A lower bound worked in full for H₂BAlH, (3e, 4o)

The model geometry is planar C2v, with these bond lengths in Å: Al–B 2.00; B–H1, B–H2 1.21; Al–H3 1.59. Angles: B–Al–H3 180°, H1–B–Al 120°. H is the Coulomb Hamiltonian of 3 electrons in the 4 natural orbitals of a ²B₁ CASSCF/cc-pVDZ solution, with 9 inner orbitals (6 a₁, 1 b₁, 2 b₂) kept full.

Orbitals (C2v labels; main atomic weights; outer means beyond the valence shells):
1 (a₁): σ(Al–H3); H3 1s 55%, Al 3p 29%
2 (b₁): π(Al–B); Al 3p 60%, B 2p 39%
3 (a₁): σ*(Al–H3); H3 1s 42%, Al 3s 29%
4 (b₂): outer

With E_pq = Σ_σ a†_pσ a_qσ, and leaving out the constant energy of the nuclei and inner orbitals, H = Σ h_pq E_pq + ½ Σ (pq|rs)(E_pq E_rs − δ_qr E_ps). The integrals below, rounded to whole millihartrees (mEh), define this finite model, whose lower bounds say nothing about the continuum. Those not related to them by permutation symmetry are zero.
h₁₁ = −1246, h₂₂ = −674, h₃₃ = −672, h₄₄ = −488, h₁₃ = 96
(11|11) = 536, (22|22) = 290, (33|33) = 520, (44|44) = 500, (11|22) = 217, (11|33) = 507, (11|44) = 493, (22|33) = 231, (22|44) = 216, (33|44) = 460
(12|12) = 7, (13|13) = 132, (14|14) = 96, (23|23) = 11, (24|24) = 3, (34|34) = 39
(11|13) = −121, (12|23) = 8, (13|22) = 27, (13|33) = −130, (13|44) = −83, (14|34) = −3

Enclose its lowest doublet energy E by a trial state and a certificate short enough to check.

Energy bounds are rounded outwards (lower ones down, upper ones up), and floors on eigenvalues and the certificate's constant are rounded down. Gaps come from the printed energies.

The determinant Φ with occupations |2100⟩ has E₀ = 2h₁₁ + h₂₂ + (11|11) + 2(11|22) − (12|12) = −2203. These orthogonal functions have its spin:
E₃₁²Φ/2, with coupling to Φ (13|13) = 132, lies −2h₁₁ + 2h₃₃ − (11|11) + (33|33) − 2(11|22) + 2(22|33) + (12|12) − (23|23) = 1156 above it
E₄₁²Φ/2, with coupling to Φ (14|14) = 96, lies −2h₁₁ + 2h₄₄ − (11|11) + (44|44) − 2(11|22) + 2(22|44) + (12|12) − (24|24) = 1482 above it
On Φ and these, H − E₀ has the lower triangle [0; 132, 1156; 96, 39, 1482]. The coefficients 1, −0.11, −0.06 give E ≤ −2203 − 20.7224/1.0157 ≤ −2223.40. Full CI, which is numerically exact, gives E ≤ −2223.656, so the correlation energy E₀ − E is 20.656 mEh.

On 3 electrons, H is a sum over pairs of K = (h + h′)/2 + v, where h and h′ act on the pair's two electrons and v is their repulsion. A doublet has on average 1.5 singlet and 1.5 triplet pairs. Each costs at least K's lowest eigenvalue for its spin (the D condition). The normalized pair 11 has 2×(−1246)/2 + 536 = −710.0, and 12 has (−1246 − 674)/2 + 217 ± 7. Here are K's blocks, as rounded lower triangles, each with a floor on its eigenvalues that was proved by exact elimination.
Singlet 11, 13, 22, 33, 44: [−710.0; −103.2, −320.0; 7.0, 11.3, −384.0; 132.0, −116.0, 11.0, −152.0; 96.0, −4.2, 3.0, 39.0, 12.0] ≥ −763.3
Singlet 12, 23: [−736.0; 83.0, −431.0] ≥ −757.2
Singlet 14, 34: [−278.0; −38.0, −81.0] ≥ −285.1
Singlet 24: −362.0
Triplet 12, 23: [−750.0; −67.0, −453.0] ≥ −764.5
Triplet 13: −584.0
Triplet 14, 34: [−470.0; −32.0, −159.0] ≥ −473.3
Triplet 24: −368.0
So E ≥ −1.5×763.3 − 1.5×764.5 = −2291.7, a gap of 329% of the correlation energy.

Holes give the Q condition. The full shell has the Fock elements F₁₁ = −1246 + 536 + 2×217 − 7 + 2×507 − 132 + 2×493 − 96 = 1489, F₂₂ = −674 + 290 + 2×217 − 7 + 2×231 − 11 + 2×216 − 3 = 923, F₃₃ = −672 + 520 + 2×507 − 132 + 2×231 − 11 + 2×460 − 39 = 2062, F₄₄ = −488 + 500 + 2×493 − 96 + 2×216 − 3 + 2×460 − 39 = 2212 and F₁₃ = −272, and the energy tr(h + F) = 3606. Its 5 holes have −F for h and the same repulsion, and form 4 singlet and 6 triplet pairs.
Singlet 11, 13, 22, 33, 44: [−208.5; −75.0, −248.8; 7.0, 11.3, −171.5; 132.0, −87.7, 11.0, −511.0; 96.0, −4.2, 3.0, 39.0, −606.0] ≥ −630.2
Singlet 12, 23: [−379.0; 103.0, −504.3] ≥ −562.3
Singlet 14, 34: [−336.3; −18.0, −569.5] ≥ −570.9
Singlet 24: at least −564.8
Triplet 12, 23: [−393.0; −87.0, −526.3] ≥ −569.3
Triplet 13: at least −512.8
Triplet 14, 34: [−528.3; −12.0, −647.5] ≥ −648.7
Triplet 24: at least −570.8
So E ≥ 3606 − 4×630.2 − 6×648.7 = −2807.0, a gap of 2824%.

Subtracting squares first does better. Let γ_pq = ⟨E_pq⟩ and Γ_pq,rs = Σ_στ ⟨a†_pσ a†_qτ a_sτ a_rσ⟩ = Γ_qp,sr = Γ_rs,pq in a real state, so that ⟨H⟩ = Σ h_pq γ_pq + ½ Σ (pr|qs) Γ_pq,rs. ‖B‖² is ⟨B†B⟩ summed over any spin components, P†_pq = a†_p↑a†_q↓ + a†_q↑a†_p↓ (one term if p = q), and σ_pq = a†_p σ a_q with Pauli's matrices.
s₁ = ‖σ₁₃ + 0.51σ₁₁ − 0.11σ₃₁ − 0.04σ₂₂‖² = 0.8166γ₁₁ + 0.0048γ₂₂ + 3γ₃₃ + 3.06γ₁₃ − 0.7803Γ₁₁,₁₁ + 0.0408Γ₁₂,₁₂ + 0.0816Γ₁₂,₂₁ − 2.0242Γ₁₃,₁₃ − 1.0121Γ₁₃,₃₁ − 0.0048Γ₂₂,₂₂ − 2.7234Γ₁₁,₁₃ + 0.66Γ₁₁,₃₃ + 0.1424Γ₁₂,₂₃ + 0.0712Γ₁₂,₃₂
s₂ = ‖P†₁₁ + 0.11P†₃₃ + 0.06P†₄₄ + 0.01P†₂₂‖² = 1.0158 − γ₁₁ − 0.0001γ₂₂ − 0.0121γ₃₃ − 0.0036γ₄₄ + 0.5Γ₁₁,₁₁ + 0.00005Γ₂₂,₂₂ + 0.00605Γ₃₃,₃₃ + 0.0018Γ₄₄,₄₄ + 0.01Γ₁₁,₂₂ + 0.11Γ₁₁,₃₃ + 0.06Γ₁₁,₄₄ + 0.0011Γ₂₂,₃₃ + 0.0006Γ₂₂,₄₄ + 0.0066Γ₃₃,₄₄
s₃ = ‖σ₁₄ − 0.06σ₄₁‖² = 0.0108γ₁₁ + 3γ₄₄ − 2.0072Γ₁₄,₁₄ − 1.0036Γ₁₄,₄₁ + 0.36Γ₁₁,₄₄
s₄ = ‖σ₁₁ − 0.5σ₁₃ + 0.06σ₃₁ + 0.03σ₂₂‖² = 3.0108γ₁₁ + 0.0027γ₂₂ + 0.75γ₃₃ − 3γ₁₃ − 3Γ₁₁,₁₁ − 0.06Γ₁₂,₁₂ − 0.12Γ₁₂,₂₁ − 0.5072Γ₁₃,₁₃ − 0.2536Γ₁₃,₃₁ − 0.0027Γ₂₂,₂₂ + 2.64Γ₁₁,₁₃ + 0.18Γ₁₁,₃₃ + 0.0528Γ₁₂,₂₃ + 0.0264Γ₁₂,₃₂

In ⟨H⟩ − 102.4s₁ − 392.5s₂ − 160.5s₃ − 10.1s₄, these coefficients change:
constant: −1.0158×392.5 ≥ −398.71
γ₁₁: −1246 − 0.8166×102.4 + 392.5 − 0.0108×160.5 − 3.0108×10.1 ≈ −969.26
γ₂₂: −674 − 0.0048×102.4 + 0.0001×392.5 − 0.0027×10.1 ≈ −674.48
γ₃₃: −672 − 3×102.4 + 0.0121×392.5 − 0.75×10.1 ≈ −982.03
γ₄₄: −488 + 0.0036×392.5 − 3×160.5 ≈ −968.09
γ₁₃: 192 − 3.06×102.4 + 3×10.1 ≈ −91.04
Γ₁₁,₁₁: 268 + 0.7803×102.4 − 0.5×392.5 + 3×10.1 ≈ 181.95
Γ₁₂,₁₂: 217 − 0.0408×102.4 + 0.06×10.1 ≈ 213.43
Γ₁₂,₂₁: 7 − 0.0816×102.4 + 0.12×10.1 ≈ −0.14
Γ₁₃,₁₃: 507 + 2.0242×102.4 + 0.5072×10.1 ≈ 719.4
Γ₁₃,₃₁: 132 + 1.0121×102.4 + 0.2536×10.1 ≈ 238.2
Γ₁₄,₁₄: 493 + 2.0072×160.5 ≈ 815.16
Γ₁₄,₄₁: 96 + 1.0036×160.5 ≈ 257.08
Γ₂₂,₂₂: 145 + 0.0048×102.4 − 0.00005×392.5 + 0.0027×10.1 ≈ 145.5
Γ₃₃,₃₃: 260 − 0.00605×392.5 ≈ 257.63
Γ₄₄,₄₄: 250 − 0.0018×392.5 ≈ 249.29
Γ₁₁,₁₃: −242 + 2.7234×102.4 − 2.64×10.1 ≈ 10.21
Γ₁₁,₂₂: 7 − 0.01×392.5 ≈ 3.08
Γ₁₁,₃₃: 132 − 0.66×102.4 − 0.11×392.5 − 0.18×10.1 ≈ 19.42
Γ₁₁,₄₄: 96 − 0.06×392.5 − 0.36×160.5 = 14.67
Γ₁₂,₂₃: 16 − 0.1424×102.4 − 0.0528×10.1 ≈ 0.88
Γ₁₂,₃₂: 54 − 0.0712×102.4 − 0.0264×10.1 ≈ 46.44
Γ₂₂,₃₃: 11 − 0.0011×392.5 ≈ 10.57
Γ₂₂,₄₄: 3 − 0.0006×392.5 ≈ 2.76
Γ₃₃,₄₄: 39 − 0.0066×392.5 ≈ 36.41
Sharing each, unrounded, among its equal moments gives new integrals, and a new K.
Singlet 11, 13, 22, 33, 44: [−605.36; −24.97, −18.04; 3.08, 11.31, −383.48; 19.42, −216.04, 10.57, −466.78; 14.67, −4.24, 2.76, 36.41, −469.50] ≥ −608.76
Singlet 12, 23: [−608.59; 0.90, −586.25] ≥ −608.63
Singlet 14, 34: [103.56; −108.76, −476.06] ≥ −495.80
Singlet 24: at least −602.29
Triplet 12, 23: [−608.30; −0.02, −608.25] ≥ −608.31
Triplet 13: at least −494.45
Triplet 14, 34: [−410.60; −102.76, −554.06] ≥ −607.65
Triplet 24: at least −608.29
So E ≥ −398.71 − 1.5×608.76 − 1.5×608.31 ≥ −2224.32, a gap of 3.2%, and with the short trial state −2224.32 ≤ E ≤ −2223.40.

What each square buys, with the weights optimized afresh each time:
square | E ≥ with those up to it | E ≥ with all but it
s₁ | −2284.3 | −2284.1
s₂ | −2230.8 | −2284.3
s₃ | −2227.0 | −2227.5
s₄ | −2224.3 | −2227.0

A semidefinite program over all squares of aa, a†a† and a†a (DQG) certifies −2223.828 (a gap of 0.83%, in 0.02 s). Adding T1 and T2′, the sums of two squares of cubic operators whose three-electron terms cancel, gives −2223.657 (exact but for rounding).